Low levels of a potential that changes its power, bounded by tangent power laws

In the continuum in three dimensions, H = −∇² + V(r) (ħ = 1, mass ½), with V(r) = 0.5√(1 + r). A level (n,ℓ) has n radial nodes and angular momentum ℓ. Bound (0,0), (0,1), (1,0), (0,2), (1,1), (0,3), (1,2), (0,4) and (3,0), with errors relative to each level's kinetic energy.

Bounds are rounded outwards (lower ones down, upper ones up). Errors and gaps come from the printed numbers.

Here V′ = 0.25/√(1 + r) is positive, and V″ = −0.125/(1 + r)^(3/2). If V is a convex function of h(r), each tangent c + a h lies below V and bounds every level from below, by min–max. Concavity gives upper bounds. Any contact radius t is valid. The tables round the best t, and give the tangent's a and c, the level in the potential a h, and the bound that results. Errors are measured from the middle of the node count's intervals, in the last table.

For h = −1/r, rV″ + 2V′ = 0.125(4 + 3r)/(1 + r)^(3/2) is positive, so V is convex in h. Then a = 0.25t²/√(1 + t) and c = 0.25(2 + 3t)/√(1 + t). The Coulomb levels give E ≥ c − 0.25a²/N², with N = n + ℓ + 1. This is best where t³V′ = 0.25t³/√(1 + t) equals 2N².
level | N | t | a | c | level of a h | lower | error
(0,0) | 1 | 2.5 | 0.8352 | 1.2695 | −0.1744 | 1.095 | 53%
(0,1) | 2 | 4.2 | 1.934 | 1.6006 | −0.2338 | 1.366 | 29%
(1,0) | 2 | 4.2 | 1.934 | 1.6006 | −0.2338 | 1.366 | 76%
(0,2) | 3 | 5.7 | 3.138 | 1.8447 | −0.2735 | 1.571 | 19%
(1,1) | 3 | 5.7 | 3.138 | 1.8447 | −0.2735 | 1.571 | 53%
(0,3) | 4 | 7.1 | 4.428 | 2.0467 | −0.3064 | 1.740 | 15%
(1,2) | 4 | 7.1 | 4.428 | 2.0467 | −0.3064 | 1.740 | 41%
(0,4) | 5 | 8.5 | 5.860 | 2.2305 | −0.3434 | 1.887 | 12%
(3,0) | 4 | 7.1 | 4.428 | 2.0467 | −0.3064 | 1.740 | 86%

For h = r², rV″ − V′ = −0.125(2 + 3r)/(1 + r)^(3/2) is negative, so V is concave in h. Then a = 0.125/(t√(1 + t)) and c = 0.125(4 + 3t)/√(1 + t). The oscillator gives E ≤ c + M√a, with M = 4n + 2ℓ + 3. This is best where t³V′ = 0.25t³/√(1 + t) equals 0.5M².
level | M | t | a | c | level of a h | upper | error
(0,0) | 3 | 3.3 | 0.01827 | 0.8379 | 0.4055 | 1.244 | 26%
(0,1) | 5 | 5 | 0.010206 | 0.9696 | 0.5051 | 1.475 | 16%
(1,0) | 7 | 6.4 | 0.007180 | 1.0661 | 0.5931 | 1.660 | 31%
(0,2) | 7 | 6.4 | 0.007180 | 1.0661 | 0.5931 | 1.660 | 12%
(1,1) | 9 | 7.8 | 0.005402 | 1.1546 | 0.6615 | 1.817 | 26%
(0,3) | 9 | 7.8 | 0.005402 | 1.1546 | 0.6615 | 1.817 | 9.3%
(1,2) | 11 | 9.2 | 0.0042542 | 1.2368 | 0.7175 | 1.955 | 22%
(0,4) | 11 | 9.2 | 0.0042542 | 1.2368 | 0.7175 | 1.955 | 7.6%
(3,0) | 15 | 11.7 | 0.002998 | 1.3715 | 0.8213 | 2.193 | 33%

For h = √r, rV″ + V′/2 = 0.125/(1 + r)^(3/2) is positive, so V is convex in h. Then a = 0.5√t/√(1 + t) and c = 0.5/√(1 + t). By scaling, E ≥ c + ε a^(4/5), where ε is a node-count bound for −∇² + √r.
level | ε | t | a | c | level of a h | lower | error
(0,0) | 1.8333 | 3 | 0.4330127 | 0.2500000 | 0.9384995 | 1.1884 | 3.2%
(0,1) | 2.3004 | 4.6 | 0.453163 | 0.21129 | 1.22126 | 1.4325 | 1.3%
(1,0) | 2.5506 | 5.7 | 0.4611795 | 0.19317 | 1.37321 | 1.5663 | 3.0%
(0,2) | 2.6575 | 6.1 | 0.463453 | 0.18765 | 1.43641 | 1.6240 | 0.72%
(1,1) | 2.8543 | 7.1 | 0.4681194 | 0.17568 | 1.55520 | 1.7308 | 1.8%
(0,3) | 2.9544 | 7.6 | 0.4700322 | 0.170499 | 1.614996 | 1.7854 | 0.48%
(1,2) | 3.1203 | 8.4 | 0.472657 | 0.16308 | 1.71330 | 1.8763 | 1.2%
(0,4) | 3.2123 | 8.9 | 0.474075 | 0.15891 | 1.76805 | 1.9269 | 0.33%
(3,0) | 3.4521 | 10.3 | 0.477364 | 0.14874 | 1.91057 | 2.0593 | 2.1%

For h = r, V″ = −0.125/(1 + r)^(3/2) is negative, so V is concave in h. Then a = 0.25/√(1 + t) and c = 0.25(2 + t)/√(1 + t). By scaling, E ≤ c + ε a^(2/3), where ε is a node-count bound for −∇² + r.
level | ε | t | a | c | level of a h | upper | error
(0,0) | 2.3382 | 3.1 | 0.12347 | 0.6297 | 0.5798 | 1.210 | 8.3%
(0,1) | 3.3613 | 4.8 | 0.1038 | 0.7059 | 0.7424 | 1.449 | 5.5%
(1,0) | 4.088 | 6 | 0.09449 | 0.75593 | 0.84808 | 1.605 | 11%
(0,2) | 4.2482 | 6.3 | 0.09253 | 0.7680 | 0.8691 | 1.638 | 4.2%
(1,1) | 4.8845 | 7.4 | 0.08626 | 0.8108 | 0.9536 | 1.765 | 9.2%
(0,3) | 5.051 | 7.7 | 0.084758 | 0.82215 | 0.97461 | 1.7968 | 3.1%
(1,2) | 5.6298 | 8.7 | 0.080270 | 0.8589 | 1.0476 | 1.907 | 7.8%
(0,4) | 5.7945 | 9 | 0.0790569 | 0.86963 | 1.06736 | 1.9370 | 2.5%
(3,0) | 6.7868 | 10.8 | 0.072778 | 0.9316 | 1.1830 | 2.115 | 12%

A validated node count gives the true levels. They are shown with the gap between the best bounds above, the uncertified kinetic energy and mean radius, and the local power 1 + rV″/V′ there:
level | E between | envelope gap | ⟨T⟩ | ⟨r⟩ | power
(0,0) | 1.19442 and 1.19443 | 11% | 0.188 | 3.18 | 0.62
(0,1) | 1.43568 and 1.43569 | 6.8% | 0.244 | 4.80 | 0.59
(1,0) | 1.57444 and 1.57445 | 14% | 0.274 | 6.07 | 0.57
(0,2) | 1.62607 and 1.62608 | 4.9% | 0.287 | 6.29 | 0.57
(1,1) | 1.73635 and 1.73636 | 11% | 0.310 | 7.45 | 0.56
(0,3) | 1.78694 and 1.78695 | 3.5% | 0.323 | 7.70 | 0.56
(1,2) | 1.88040 and 1.88041 | 9.0% | 0.342 | 8.79 | 0.55
(0,4) | 1.92806 and 1.92807 | 2.9% | 0.353 | 9.03 | 0.55
(3,0) | 2.06748 and 2.06749 | 15% | 0.381 | 11.0 | 0.54

Of the eight steps between these levels in order of energy, the envelopes prove all. Convexity in −1/r itself (Baumgartner–Grosse–Martin) puts (1,0) above (0,1), (1,1) above (0,2) and (1,2) above (0,3), in fact by 0.14, 0.11 and 0.093. Concavity in r² puts (1,0) below (0,2), (1,1) below (0,3) and (1,2) below (0,4), in fact by 0.052, 0.051 and 0.048.